Frustrating spins 1/2 on a polyhedron of 12 triangles and 1 hexagon

All 10 sites have spin s = 1/2. H = Σ J Sᵢ·Sⱼ over 21 bonds:
J = 1 on 1–2, 1–3, 2–5, 2–6, 3–4, 3–5, 4–10, 6–8, 7–8, 7–10, 8–9, 9–10
J = x on 1–5, 2–3, 4–5, 4–7, 5–6, 5–7, 6–7, 7–9, 8–10
As x rises from 0, bound the first point x* at which the ground state's total spin changes.

Bounds are rounded outwards (lower ones down, upper ones up), and the intercepts and slopes of the states' lines are rounded up. Percentages come from the printed bounds.

Write H = A + xB. For x ≤ 0, Lieb–Mattis applies to the sublattices {1,4,5,6,7,9} and {2,3,8,10}, of spins 6×1/2 = 3 and 4×1/2 = 2, so S = 1. Let E be the lowest energy with S = 1, and F that of the other 5 sectors. Certified diagonalization (<0.1 s) gives, at x = 0:
S | multiplets | energy ≥ | slope ⟨B⟩ ≤
0 | 42 | −4.246 | 0.771
1 | 90 | −4.807 | 1.866
2 | 75 | −3.564 | 1.930
3 | 35 | −1.809 | 2.051
4 | 9 | 0.499 | 2.251
The one sector left out has energy ≥ 2.999.

Split B into solvable pieces, with S(…) summing spins:
  0.5 S₅·S(1,4,6,7) ≥ −0.5×(1/2)×(2 + 1) = −0.75; likewise S₇·S(4,5,6,9)
  0.5 S₅·S(1,4,6) ≥ −0.5×(1/2)×(3/2 + 1) = −0.625; likewise S₇·S(4,6,9)
  S₂·S₃ ≥ −(1/2)×(1/2 + 1) = −0.75; likewise S₈·S₁₀
Pairs in several pieces get their full J: 2×0.5 = 1 on 1–5, 4–5, 5–7 (and pairs equivalent by symmetry). So B ≥ −2×0.75 − 2×0.625 − 2×0.75 = −4.25. By Weyl, F ≥ −4.246 − 4.25x while E's state at x = 0 gives E ≤ −4.806 + 1.866x, so x* ≥ 0.56/6.116 ≥ 0.0915.

E and F are concave, so they lie above their chords and below their states' lines ⟨A⟩ + x⟨B⟩. The spin holds while one of E's lines is under F's chords, and has changed once one of F's lines is under E's chords. A coarse scan first finds the spin changed at x = 0.5, so start there.
x = 0.5: E ≥ −3.975 with line −4.651 + 1.353x, and F ≥ −4.16 (S = 0) with line −3.849 − 0.621x.
  −4.651 + 1.353x minus F's chord is −0.405 at 0 and 0.1855 at 0.5, so x* ≥ 0.5×0.405/0.5905 ≥ 0.342.
  −3.849 − 0.621x minus E's chord is 0.958 at 0 and −0.1845 at 0.5, so x* ≤ 0.5×0.958/1.1425 ≤ 0.420.
x = 0.4: E ≥ −4.119 with line −4.724 + 1.516x, and F ≥ −4.103 (S = 0) with line −3.891 − 0.527x.
  [0, 0.4] is safe: at worst, at 0.4, −4.117 < −4.103.
  −4.724 + 1.516x minus F's chord is −0.0146 at 0.4 and 0.194 at 0.5, so x* ≥ 0.4 + 0.1×0.0146/0.2086 ≥ 0.4069.
  −3.891 − 0.527x minus E's chord is 0.0172 at 0.4 and −0.1795 at 0.5, so x* ≤ 0.4 + 0.1×0.0172/0.1967 ≤ 0.4088.
x = 0.41: E ≥ −4.1037 with line −4.7191 + 1.5013x, and F ≥ −4.1076 (S = 0) with line −3.8866 − 0.5388x.
  −4.7191 + 1.5013x minus F's chord is −0.01558 at 0.4 and 0.004033 at 0.41, so x* ≥ 0.4 + 0.01×0.01558/0.019613 ≥ 0.4079.
  −3.8866 − 0.5388x minus E's chord is 0.01688 at 0.4 and −0.003808 at 0.41, so x* ≤ 0.4 + 0.01×0.01688/0.020688 ≤ 0.4082.

So 0.4079 ≤ x* ≤ 0.4082. The width is 0.074% of the lower end, and Weyl's bound reached 22% of that end. To first order in x, S = 0 would cross at (−4.246 + 4.807)/(1.866 − 0.771) ≈ 0.512. Classical spins start to cant near 0.232. Further diagonalization finds a ground state with S = 0 at x = 0.409, 0.5, 1 and 1.5; S = 1 at x = 2, 3, 5 and 10.